A conformal image of the disc, of degree 7

The region is the image of |z| < 1 under f = z + z²/2 + z³/3 + z⁴/6 + 2z⁵/15 + z⁶/9 + z⁷/21. Bound the lowest eigenvalue λ of the continuum −∇² with a hard wall.

Bounds are rounded outwards (lower ones down, upper ones up). Gaps and percentages come from the printed bounds.

Here f′ = 1 + z + z² + 2z³/3 + 2z⁴/3 + 2z⁵/3 + z⁶/3. As (1 − z)f′ = 1 − z³/3 − z⁶/3 − z⁷/3 has a positive real part, f is close-to-convex and so one-to-one (Kaplan). Pulled back to the disc, with z = r exp(iθ), the problem is −∇²ψ = λ|f′|²ψ. The area is π(1 + 1/2 + 1/3 + 1/9 + 4/45 + 2/27 + 1/63) ≤ 2.12329π, so with j = 2.4048255…, Faber–Krahn gives λ ≥ j²/2.12329 ≥ 2.723. The trial state 1 − r² gives λ ≤ 1/(1/6 + 1/24 + 1/60 + 1/270 + 2/945 + 1/756 + 1/4536) ≤ 4.304. The torsion function solves −∇²w₁ = |f′|² term by term:

source | term of w₁ | ∫source×w₁/π
1 | (1 − r²)/4 | 403/2016
r² | (1 − r⁴)/16 | 0.070905
r⁴ | (1 − r⁶)/36 | 0.036863
4r⁶/9 | (1 − r⁸)/144 | 0.010099
4r⁸/9 | (1 − r¹⁰)/225 | 0.006868
4r¹⁰/9 | (1 − r¹²)/324 | 0.004981
r¹²/9 | (1 − r¹⁴)/1764 | 0.000945
2r × cos θ | (r − r³)/4 × cos θ | 197/2520
2r³ × cos θ | (r − r⁵)/12 × cos θ | 0.040822
4r⁵/3 × cos θ | (r − r⁷)/36 × cos θ | 0.016823
8r⁷/9 × cos θ | (r − r⁹)/90 × cos θ | 0.007642
8r⁹/9 × cos θ | (r − r¹¹)/135 × cos θ | 0.005551
4r¹¹/9 × cos θ | (r − r¹³)/378 × cos θ | 0.002110
2r² × cos 2θ | (r² − r⁴)/6 × cos 2θ | 29/1134
4r⁴/3 × cos 2θ | (r² − r⁶)/24 × cos 2θ | 0.010523
4r⁶/3 × cos 2θ | (r² − r⁸)/45 × cos 2θ | 0.007162
8r⁸/9 × cos 2θ | (r² − r¹⁰)/108 × cos 2θ | 0.003465
4r¹⁰/9 × cos 2θ | (r² − r¹²)/315 × cos 2θ | 0.001316
4r³/3 × cos 3θ | (r³ − r⁵)/12 × cos 3θ | 19/3024
4r⁵/3 × cos 3θ | (r³ − r⁷)/30 × cos 3θ | 0.004283
4r⁷/3 × cos 3θ | (r³ − r⁹)/54 × cos 3θ | 0.003111
4r⁹/9 × cos 3θ | (r³ − r¹¹)/252 × cos 3θ | 0.000788
4r⁴/3 × cos 4θ | (r⁴ − r⁶)/15 × cos 4θ | 0.002937
4r⁶/3 × cos 4θ | (r⁴ − r⁸)/36 × cos 4θ | 0.002124
2r⁸/3 × cos 4θ | (r⁴ − r¹⁰)/126 × cos 4θ | 0.000804
4r⁵/3 × cos 5θ | (r⁵ − r⁷)/18 × cos 5θ | 11/9072
2r⁷/3 × cos 5θ | (r⁵ − r⁹)/84 × cos 5θ | 0.000457
2r⁶/3 × cos 6θ | (r⁶ − r⁸)/42 × cos 6θ | 1/7056

The last column adds up to m₁ ≤ 0.55187. The disc with the same torsional rigidity πm₁ has a lower level (Kohler-Jobin), so λ ≥ j²/√(8m₁) ≥ 2.7523. Iterate −∇²wₙ₊₁ = |f′|²wₙ exactly, with mₙ = ∫|f′|²wₙ/π and m₀ = area/π. Then wₙ has the energy m₂ₙ₋₁/m₂ₙ, an upper bound, and the variance m₂ₙ₋₂/m₂ₙ − (m₂ₙ₋₁/m₂ₙ)². From below, Payne–Rayner's (∫ψ)² ≥ (4π/λ)∫ψ² gives λ²ⁿ⁺¹ ≥ 4/m₂ₙ, and Temple can use λ₂ ≥ 5.44, twice Faber–Krahn's bound (Krahn–Szegő).

n | m₂ₙ₋₁ | m₂ₙ | variance | Payne–Rayner | Temple | upper | Temple's gap/upper | time so far
1 | 0.5518651 | 0.1923564 | 2.807 | 2.7499 | 1.777 | 2.869 | 38% | 4 ms
2 | 0.06920056 | 0.02502289 | 0.039 | 2.7589 | 2.750 | 2.7655 | 0.56% | 30 ms
3 | 0.009056654 | 0.003278488 | 0.00133 | 2.7600 | 2.76195 | 2.76245 | 0.018% | 0.1 s

The best mixtures of the first two, three and four iterates put λ in [2.7558, 2.7629], [2.762317, 2.762336] and [2.762334, 2.762335]. Against the last upper bound, Faber–Krahn is 1.4% too low, and Kohler-Jobin 0.36%.